Exactly solvable pieces for the SU(3) Heisenberg model on a 1/5-depleted simple cubic lattice, J = (1, 1, 1, 1)

SU(3) spins, each with three colours, sit on an infinite simple cubic lattice with 1/5 of its sites removed. Its 3D cell has four sites (A1, A2, B1, B2), and B1(1,0,0) is B1 shifted by (1,0,0) cells. Each cell's nine bonds form four symmetry classes:
class 1, J₁ = 1: A1–B1, A1–B1(1,0,0), A2–B2, A2–B2(−1,0,0) (making chains)
class 2, J₂ = 1: A1–A2(0,1,0), A1–A2(1,1,0) (making chains)
class 3, J₃ = 1: A1–B2, A2–B1 (making dimers)
class 4, J₄ = 1: B1–B2(0,0,−1) (making dimers)
H = Σ J Pᵢⱼ counts each bond once, and Pᵢⱼ swaps two sites' colours. Bound the ground-state energy per site, e.

Decimal bounds are rounded outwards (lower ones down, upper ones up). Gaps and percentages come from the printed numbers.

Let pₖ be the mean of ⟨P⟩ over class k. The classes have 1, 1/2, 1/2 and 1/4 bonds per site, so e = p₁ + (1/2)p₂ + (1/2)p₃ + (1/4)p₄. An operator inequality on a small piece, averaged over its symmetry copies, constrains p₁, p₂, p₃ and p₄ in any state. Minimizing e under such constraints gives a lower bound. A piece's sites are numbered as listed. The sum C of all swaps within a set equals Σ (column − row) over the boxes of its Young diagram, which has at most three rows, and subsets' diagrams combine by the Littlewood–Richardson rule. Diagrams are given by row lengths, in the order of the C terms.

Single bonds allow −1 ≤ p₁, p₂, p₃, p₄ ≤ 1, so e ≥ −9/4, with the optimum p = (−1, −1, −1, −1).

Stars.
(a) On the four-arm star {B1, A1, A2, A1(−1,0,0), B2(0,0,−1)}, P₁₂+P₁₃+P₁₄+P₁₅ = C(1…5) − C(2…5) has minimum −2, at [2,2,1] [2,2] (C = −2, 0) and [3,1,1] [3,1] (C = 0, 2), and next −1, at [4,1] [4] (C = 5, 6). Its bonds 1–2, 1–4 (class 1), 1–3 (class 3) and 1–5 (class 4) give 2p₁ + p₃ + p₄ ≥ −2, which the last optimum's −4 violates.
(b) On the five-arm star {A1, B1, B2, A2(0,1,0), B1(1,0,0), A2(1,1,0)}, P₁₂+P₁₃+P₁₄+P₁₅+P₁₆ = C(1…6) − C(2…6) has minimum −2, at [3,2,1] [3,2] (C = 0, 2) and [4,1,1] [4,1] (C = 3, 5), and next −1, for example at [2³] [2,2,1] (C = −3, −2). Its bonds 1–2, 1–5 (class 1), 1–4, 1–6 (class 2) and 1–3 (class 3) give 2p₁ + 2p₂ + p₃ ≥ −2, which the last optimum's −5 violates.
By (a) and (b), e = (1/4)(2p₁ + p₃ + p₄) + (1/4)(2p₁ + 2p₂ + p₃) ≥ −1/2 − 1/2 = −1, now at p = (0, −1/2, −1, −1).

Complete multipartite pieces.
(c) On the square {A1, A2, B1, B2} (opposite corners first), P₁₃+P₁₄+P₂₃+P₂₄ = C(1…4) − C(3,4) − C(1,2) has minimum −2, at [2,1,1] [2] [1,1] (C = −2, 1, −1) and [2,2] [2] [2] (C = 0, 1, 1), up to swapping like groups of sites, and next 0, for example at [2,1,1] [1,1] [1,1] (C = −2, −1, −1). Its bonds 1–3, 2–4 (class 1) and 1–4, 2–3 (class 3) give 2p₁ + 2p₃ ≥ −2, which the last optimum's −2 just meets.
They gain nothing, as p = (0, −1/2, −1, −1) still satisfies both inequalities kept for these pieces. The other is 2p₁ + 2p₂ ≥ −2, from equal weights on the square {A1, A1(1,0,0), B1(1,0,0), A2(1,1,0)} (opposite corners first).

Trial states give upper bounds.
A group of n sites, antisymmetrized in n colours, has P = −1 inside. Between groups of n and m sites with s colours in common, ⟨P⟩ = s/(nm).
Colour {A1, A2, B2} with 1,2,3, {B1, A1(0,0,−1), B2(0,0,−1)} with 1,2,3, {A1(0,0,1), A2(1,0,1), B1(1,0,1)} with 1,2,3 and {A2(0,0,1), B1(0,0,1), B2(0,0,1)} with 1,2,3, and repeat by (1,1,1), (1,0,−1) and (1,−1,0). Then p₁ = (3 × (−1) + 9 × 1/3)/12 = 0, p₂ = 1/3, p₃ = (4 × (−1) + 2 × 1/3)/6 = −5/9 and p₄ = (−1 + 2 × 1/3)/3 = −1/9, so e ≤ −5/36 < −0.1388.
Random colours have e = 3/4, and the trial state gains 8/9 on that.

Each row keeps the pieces above it, except in the last column. Gaps run from the exact fractions above to the −5/36 of the trial state, relative to that gain.
pieces added | inequalities kept for these pieces (the strongest for each left side) | e ≥ | gap | e ≥ from these and single bonds
single bonds | 8 | −2.2500 | 238% | −2.2500
stars | 18 | −1.0000 | 97% | −1.0000
complete multipartite pieces | 2 | −1.0000 | 97% | −1.2500
The last column also rests on:
  for complete multipartite pieces, e = (1/4)p₄ + (1/4)(2p₁ + 2p₃) + (1/4)(2p₁ + 2p₂) ≥ −1/4 − 1/2 − 1/2 = −5/4
Of the inequalities kept in all rows together, 16 aren't printed above, as no bound in the table needs them.

So −1.0000 ≤ e ≤ −0.1388. The trial state leaves slack 4/3 in (a) and 19/9 in (b). Multiplied by 1/4 and 1/4, that is 39% and 61% of the gap of 31/36.

With unweighted pieces alone, the bound depends on the number of colours as follows:
colours | inequalities that decide | e ≥
2 | 2p₁ + p₃ + p₄ ≥ −1 (four-arm star); 2p₁ + 2p₂ + p₃ ≥ −1 (five-arm star) | −1/2
3 | 2p₁ + p₃ + p₄ ≥ −2 (four-arm star); 2p₁ + 2p₂ + p₃ ≥ −2 (five-arm star) | −1
4 | 2p₁ + p₃ + p₄ ≥ −3 (four-arm star); 2p₁ + 2p₂ + p₃ ≥ −3 (five-arm star) | −3/2
5 | p₁ ≥ −1 (bond); p₃ ≥ −1 (bond); p₄ ≥ −1 (bond); 2p₁ + 2p₂ + p₃ ≥ −4 (five-arm star) | −2
6 or 8 | p₁ ≥ −1 (bond); p₂ ≥ −1 (bond); p₃ ≥ −1 (bond); p₄ ≥ −1 (bond) | −9/4